Ground-state conditions that use the Hamiltonian: the out-of-plane π electrons of the molecule CN=C=C=O

The molecule C₃H₃NO (SMILES CN=C=C=O, with its heavy atoms numbered from the left). Bond lengths in Å: N–C3 1.24; C4–O 1.17. We keep 4 electrons in 4 atom-centred combinations of RHF/6-31G orbitals, and freeze the other 32. They are 1 = p(N), 2 = p(C3), 3 = p(C4), 4 = p(O).

H = Σ h_pq E_pq + ½ Σ (pq|rs)(E_pq E_rs − δ_qr E_ps), where E_pq = a_p†a_q + b_p†b_q, and a and b annihilate up and down electrons. Our bounds are for this finite model, defined by these rounded integrals, with h_pq = h_qp, (pq|rs) = (qp|rs) = (rs|pq) and all others zero. All energies are in millihartree.
h11 = −1173, h22 = −1243, h33 = −1312, h44 = −1479, h12 = −172, h13 = 20, h14 = −8, h23 = −149, h24 = 21, h34 = −171
(11|11) = 745, (11|22) = 362, (11|33) = 203, (11|44) = 142, (22|22) = 637, (22|33) = 341, (22|44) = 207, (33|33) = 664, (33|44) = 381, (44|44) = 831
(12|12) = 6, (23|23) = 4, (34|34) = 5
(11|12) = −17, (11|13) = 4, (11|14) = 3, (11|23) = −6, (11|24) = 2, (11|34) = −3, (22|12) = −9, (22|23) = −7, (22|24) = 7, (22|34) = −6, (33|12) = −6, (33|13) = 5, (33|23) = −8, (33|34) = −6, (44|12) = −2, (44|13) = 1, (44|14) = 3, (44|23) = −9, (44|24) = 7, (44|34) = −17
(12|13) = −1, (23|24) = −1, (24|34) = −1

We want to raise a lower bound on the energy E of the lowest singlet by using that it is an eigenstate, and not just any state. The variational 2-RDM (two-electron reduced density matrix) lower bound, or bootstrap, is a semidefinite program. Its unknowns are the one- and two-body moments (expectation values), and it minimizes ⟨H⟩ under conditions that the true state meets. The moments that it finds, the minimizer, need not be those of any state. They can be taken real, and averaged over spin rotations. They obey the sum rules ⟨N⟩ = 4, ⟨E_pq N⟩ = 4⟨E_pq⟩ and ⟨S²⟩ = 0, with ⟨b_p†a_q S₊⟩ = 0 since S₊ = Σ a_p†b_p annihilates a singlet. The usual conditions are ⟨O†O⟩ ≥ 0 for every O that removes two electrons (the P condition), adds two (Q) or moves one (G), and each splits into a singlet and a triplet block by the spin of O. We first tried the removal, attachment and spin-flip conditions below on top of P, Q and G, with thresholds just under the exact ones, but together they closed under 1% of the gap. So, to give them more to do, we start with P alone. At each step we try further conditions, going on to larger ones, up to a limit, if none gains much. We shortlist them by their results, and from that list keep the cheapest that gains at least two thirds as much as the best.

For orbital 1, say, α1 = a1†a1, β1 = b1†b1, α1′ = 1 − α1, n1 = E11, m1 = 2 − n1, q1 = n1 − 1, S1 is its spin, and s1 projects on single occupation. A configuration lists the number of electrons in each orbital. The upper bound comes from a trial state, here the lowest singlet eigenvector, at −4148.923. Its main configurations, with their weights rounded down, are 1111 39.7%, 1102 20.9%, 2011 9.7%, 0211 7.1%, 0202 4.7%, 2002 4.0%. Numbers are computed in floating point unless they are called proved. Proved bounds are rounded outwards. Unproved energies and gains can be off by 1 in their last digit, as we round them so that they add up. Working uses the printed numbers, an expectation value given without working uses the unrounded moments, and a 0 may be a small number rounded.

If O takes the state into sectors whose energies are all at least E + Δ, then ⟨O†[H, O]⟩ ≥ Δ⟨O†O⟩. With O a combination of single annihilators (removal) or creators (attachment), this is a matrix condition on the two-body moments, as in the extended Koopmans theorem. For spin flips, O is a combination of the a_p†b_q, and we add the same inequality for O†, which cancels the three-body terms.

We need proved thresholds Δ. The trial state proves E ≤ −4148.922, and P, Q and G prove these bounds on the neighbouring sectors, all rounded outwards.
Removing an electron gives a doublet, at least −3669.070. So removal energies are at least −3669.070 − (−4148.922) ≥ 479.
Adding an electron gives a doublet, at least −4046.331. So attachment energies are at least −4046.331 − (−4148.922) ≥ 102.
Flipping a spin gives a triplet, at least −3978.383. So spin-flip energies are at least −3978.383 − (−4148.922) ≥ 170.

Step 1. P alone gives −4860.551, which leaves a gap of 711.628. We show a few of the moments, rounded, in units of 10⁻³. We mostly pick ones that differ a lot from the trial state's, or that a test below depends on.
moment | meaning | trial state | minimizer
q3 | excess electrons in p(C4) | −236 | −736
s3 | p(C4) singly occupied | 607 | 255
s4 | p(O) singly occupied | 617 | 1747
q1q4 | excess electrons in p(N) times excess electrons in p(O) | −22 | 1303
S1·S4 | spin correlation of p(N) and p(O) | −79 | −839
S3·S4 | spin correlation of p(C4) and p(O) | −418 | −8
E21 | an electron from p(N) to p(C3) | 865 | 943
Against the trial state, the minimizer changes the terms of H that move no electrons by −857.23. Among the others, it saves most on moving an electron from p(N) to p(C3) (−6.47).

The largest Δ at which each condition holds in the trial state is 500 for removal, 118 for attachment and 179 for spin flips, and in the minimizer 779, −62 and −1. That leaves out the eigenvectors of the right-hand side's matrix with eigenvalues under 0.0001.

At each step we search separately for broken removal, attachment and spin-flip inequalities, and reserve up to two numbered tests for them in this step, and up to one in each later step, even if other kinds of test promise more. To find the other numbered tests, we scan thousands of simple inequalities at the minimizer, and pick a few that it breaks, favouring short ones with a large estimated gain.

(1) This tests the energy of adding an electron to p(N), p(C3) and p(C4), with O = −a1† + a2† + 2 a3†. We write out the commutator's largest terms, with the moments as plain numbers, and add the others last.
⟨O†[H, O]⟩ = ⟨−1380 + 1243 q3 − 747.5 q3q4 + 914.5 q4 − 581.5 E21m1 + 377 s1 − 360 q1q2 + …⟩ = −1380 + 1243(−0.7364) − 747.5(−0.9735) + 914.5(0.7517) − 581.5(0.9417) + 377(1.2933) − 360(−0.9839) + 438.08 ≈ −147.96
⟨O†O⟩ = ⟨3 − ½ q1 − ½ q2 − 2 q3 + E21 + 2 E31 − 2 E32⟩ = 5.4665
With Δ = 102, ⟨O†[H, O]⟩ − Δ⟨O†O⟩ = −147.96 − 102(5.4665) ≈ −705.54, which is impossible. The trial state gives 112.84.

(2) This tests the energy of flipping a spin in p(C4) and p(O), with O = a3†b3 + 2 a4†b4.
⟨[O†, [H, O]]⟩ = ⟨(566/3) E43 + (521/3) E32 − 6 E43m3 − 25 E31 + 3 E43q1 + (35/3) E32q4 − 28 E42n4 + …⟩ = (566/3)(0.6536) + (521/3)(0.1055) − 6(0.6409) − 25(0.1272) + 3(0.6836) + (35/3)(0.1724) − 28(−0.0622) + (−1.89) ≈ 138.52
⟨O†O + OO†⟩ = ⟨s3 + 4 s4 + (16/3) S3·S4⟩ = 7.2024
With Δ = 170, ⟨[O†, [H, O]]⟩ − Δ⟨O†O + OO†⟩ = 138.52 − 170(7.2024) ≈ −1085.89, which is impossible. The trial state gives 61.25.

(3) An odd number of electrons in p(N), p(C3) and p(O) leaves a net spin. With Y = q1 + q2 − q4 and T = S1 + S2 + S4, Y + 2Tz is odd, so its square is at least 1, and averaging over rotations gives 3Y² + 4T² ≥ 3.
⟨Y²⟩ = ⟨3 − s1 − s2 − s4 + 2 q1q2 − 2 q1q4 − 2 q2q4⟩ = 3000 − 1293 − 688 − 1747 + 2(−984) − 2(1303) − 2(418) = −6138
⟨T²⟩ = ⟨¾ s1 + ¾ s2 + ¾ s4 + 2 S1·S2 + 2 S1·S4 + 2 S2·S4⟩ = ¾(1293) + ¾(688) + ¾(1747) + 2(0) + 2(−839) + 2(−463) = 192
⟨3Y² + 4T² − 3⟩ = 3(−6138) + 4(192) − 3000 = −20646, which is impossible. The trial state gives 483.

Erdahl's T1 condition is ⟨O†O + OO†⟩ ≥ 0 for any sum O of products of three annihilators. The three-body terms cancel. Braces limit O to some orbitals.
A condition's cost is its number of Lagrange multipliers: one for an equation or inequality, and r(r + 1)/2 for each spin block with r rows, which makes 424 for P, Q and G. Its least eigenvalue is that of its matrix at the current minimizer, in the moments' units, with a row for each distinct product of operators. Its gain is the rise in the bound when we add it and solve again.
To search for good orbitals for a type of condition, we estimate the gains of many choices, solve with up to three of the most promising, and list the best. Other candidates may just take the orbitals of a numbered test. In all we solve with 15 conditions, and list 12. From a long list like this one we also drop some at random, but never the best of all.
condition | cost | least eigenvalue | gain
(1) alone | 1 | – | 52.034
(2) alone | 1 | – | 576.484
(3) alone | 1 | – | 522.490
T1 on {3,4} | 3 | −982 | 534.333
attachment energies ≥ 102 | 10 | – | 133.558
removal energies ≥ 479 | 10 | – | 0.000
(3) for every choice of orbitals | 12 | – | 561.884
triplet Q | 21 | 0 | 0.000
singlet Q | 55 | −998 | 689.772
singlet G | 136 | −1998 | 704.551
spin-flip energies ≥ 170 | 136 | – | 645.340
triplet G | 136 | −999 | 642.289
We keep (2) alone, and the gap falls to 135.144.

Step 2.
moment | meaning | trial state | minimizer
s1 | p(N) singly occupied | 705 | 1094
S1·S3 | spin correlation of p(N) and p(C4) | 21 | −311
E43 | an electron from p(C4) to p(O) | 843 | 906
E42n4 | an electron from p(C3) to p(O), times electrons in p(O) | −13 | −347
E43q1 | an electron from p(C4) to p(O), times excess electrons in p(N) | 15 | 514

(4) This tests the energy of adding an electron to p(C3) and p(O), with O = −a2† + 2 a4†.
⟨O†[H, O]⟩ = ⟨−1725 + 1655 s4 − 757 q3q4 + 722 E42q3 + 992.5 E42n4 + 499 E42q1 + 1629.5 q4 + …⟩ = −1725 + 1655(0.441) − 757(−0.537) + 722(−0.4832) + 992.5(−0.3472) + 499(0.6614) + 1629.5(0.1147) + 474.79 ≈ −290.37
⟨O†O⟩ = ⟨5/2 − ½ q2 − 2 q4 + 2 E42⟩ = 2.4226
With Δ = 102, ⟨O†[H, O]⟩ − Δ⟨O†O⟩ = −290.37 − 102(2.4226) ≈ −537.48, which is impossible. The trial state gives 65.97.

(5) This tests the amplitude for moving an electron from p(C4) to p(O) with the G operators u = b3†a1 and v = b4†a1.
⟨u†u⟩ = ⟨α1β3′⟩ = ⟨¼ + ¼ q1 − ¼ q3 − ¼ q1q3 + ⅓ S1·S3⟩ = 250 + ¼(200) − ¼(−81) − ¼(583) + ⅓(−311) ≈ 71
⟨v†v⟩ = ⟨α1β4′⟩ = ⟨¼ + ¼ q1 − ¼ q4 − ¼ q1q4 + ⅓ S1·S4⟩ = 250 + ¼(200) − ¼(115) − ¼(−120) + ⅓(−117) ≈ 262
⟨u†v⟩ = ⟨−b4†b3α1⟩ = ⟨−⅓ E43 − ⅓ E43q1 − ⅙ E13E41⟩ = −⅓(906) − ⅓(514) − ⅙(−315) ≈ −421
For O = u + v, ⟨O†O⟩ = 71 + 262 + 2(−421) = −509, which is impossible. The trial state gives 72.

T2 is like T1, but for products of a creator followed by two annihilators. Doublet or quartet limits O to that spin. The stability condition is ⟨[O†, [H, O]]⟩ ≥ 0 for every combination O of the E_pq, which keeps N and S and so can't lower the energy.
We solve with 16 conditions, and list 12.
condition | cost | least eigenvalue | gain
(4) alone | 1 | – | 15.700
(5) alone | 1 | – | 36.270
quartet T2 on {1,2} | 3 | −32 | 15.693
removal energies ≥ 479 | 10 | – | 6.128
attachment energies ≥ 102 | 10 | – | 19.637
(5) for every choice of orbitals | 12 | – | 36.275
triplet Q | 21 | 0 | 0.000
singlet Q | 55 | −944 | 113.288
stability condition | 136 | – | 13.214
singlet G | 136 | −1881 | 128.067
triplet G | 136 | −963 | 88.233
spin-flip energies ≥ 170 | 136 | – | 68.856
The last addition has raised the gain of removal energies ≥ 479 from 0.000 to 6.128. We keep singlet Q, and the gap falls to 21.856.

Step 3.
moment | meaning | trial state | minimizer
s4 | p(O) singly occupied | 617 | 645
q1q4 | excess electrons in p(N) times excess electrons in p(O) | −22 | −263
S1·S3 | spin correlation of p(N) and p(C4) | 21 | 86
E21 | an electron from p(N) to p(C3) | 865 | 866
E32 | an electron from p(C3) to p(C4) | 311 | 312

(6) X = q1 + q4, the electrons in p(N) and p(O) less 2, takes integer values, so X² ≥ X.
⟨X⟩ = ⟨q1 + q4⟩ = 0 + 265 = 265
⟨X²⟩ = ⟨2 − s1 − s4 + 2 q1q4⟩ = 2000 − 712 − 645 + 2(−263) = 117
⟨½X(X − 1)⟩ = ½(117) − ½(265) = −74, which is impossible. The trial state gives 167. Mixing in 74/241 ≈ 31% of the trial state would repair it, so alone it can close at most that much of the gap.

Three sets in braces give the orbitals for each of O's three factors.
We solve with 14 conditions, and list 10.
condition | cost | least eigenvalue | gain
(6) alone | 1 | – | 1.665
quartet T2 on {1,2} | 3 | −2.2 | 0.032
(6) for every choice of orbitals | 6 | – | 1.665
attachment energies ≥ 102 | 10 | – | 0.000
removal energies ≥ 479 | 10 | – | 0.000
T1 on {4}{1,3}{1,3} | 11 | −42 | 11.153
triplet Q | 21 | 0 | 0.000
triplet G | 136 | −65 | 5.245
singlet G | 136 | −168 | 18.972
spin-flip energies ≥ 170 | 136 | – | 0.250
The last addition has cut the gain of quartet T2 on {1,2} from 15.693 to 0.032. We keep singlet G, and the gap falls to 2.884.

Step 4. The unit is now 10⁻⁴.
moment | meaning | trial state | minimizer
S1·S3 | spin correlation of p(N) and p(C4) | 212 | 518
S2·S3 | spin correlation of p(C3) and p(C4) | −586 | −962
S2·S4 | spin correlation of p(C3) and p(O) | 339 | 634
E32 | an electron from p(C3) to p(C4) | 3114 | 3242
E21² | a pair from p(N) to p(C3) | 2687 | 2615
Against the trial state, the minimizer changes the terms of H that move no electrons by −3.29. Among the others, it saves most on moving an electron from p(C3) to p(C4) (−4.39).

We solve with 11 conditions, and list 8.
condition | cost | least eigenvalue | gain
quartet T2 on {1,2} | 3 | 153 | 0.000
attachment energies ≥ 102 | 10 | – | 0.000
removal energies ≥ 479 | 10 | – | 0.000
T1 on {1}{1,3}{1,4} | 11 | −58 | 1.398
T1 on {4}{1,3}{1,3} | 11 | −47 | 0.824
triplet Q | 21 | 0 | 0.000
triplet G | 136 | −148 | 1.586
spin-flip energies ≥ 170 | 136 | – | 0.010
We keep T1 on {1}{1,3}{1,4}, and the gap falls to 1.486.

Step 5.
moment | meaning | trial state | minimizer
S1·S3 | spin correlation of p(N) and p(C4) | 212 | 318
S2·S3 | spin correlation of p(C3) and p(C4) | −586 | −747
S2·S4 | spin correlation of p(C3) and p(O) | 339 | 470
E31 | an electron from p(N) to p(C4) | 1111 | 1115
E32 | an electron from p(C3) to p(C4) | 3114 | 3195

We solve with 10 conditions, and list 7.
condition | cost | least eigenvalue | gain
quartet T2 on {1,2} | 3 | 127 | 0.000
attachment energies ≥ 102 | 10 | – | 0.000
removal energies ≥ 479 | 10 | – | 0.000
T1 on {1}{2}{1,2,3} | 11 | −5.0 | 0.087
triplet Q | 21 | 0 | 0.000
triplet G | 136 | −71 | 0.484
spin-flip energies ≥ 170 | 136 | – | 0.000
We keep triplet G, and the gap falls to 1.002.

How much does the threshold matter? The least spin-flip energy, from the sectors' lowest eigenvalues, is 178.1. We impose the spin-flip condition with several thresholds, valid or not.
Δ | bound at the start | with our other additions
70 | −4308.209 | −4149.925
170 | −4215.211 | −4149.925
183 | −4208.234 | −4149.821
198 | −4200.212 | −4141.192
278 | over 100 above the trial state | over 100 above the trial state
From Δ = 198 on, a result lies above the trial state's −4148.923. So a threshold that is only guessed can give a false bound.

T2′ extends T2 by letting each of its two squares add its own single annihilators, on any of the same orbitals, to O.
Our five additions cost 339. Leaving out each addition in turn would lose 0.000, 1.028, 10.419, 0.296 and 0.484. So (2) could now be dropped. For comparison, P, Q and G leave 1.298 alone, or 0.000 with all of T2′.

For the conditions that we kept, the Lagrange multipliers write H as a constant plus terms with nonnegative expectation values (a sum-of-squares certificate, too long to print). Rounding them and the trial state, checking in exact arithmetic and rounding the result outwards proves −4149.925 ≤ E ≤ −4148.922.
Evaluating the certificate in the trial state shows where the remaining gap is, rounded so as to add up: 0.167 in P, 0.136 in singlet Q, 0.434 in singlet G, 0.163 in T1 on {1}{1,3}{1,4} and 0.102 in triplet G. The other condition has under 0.001.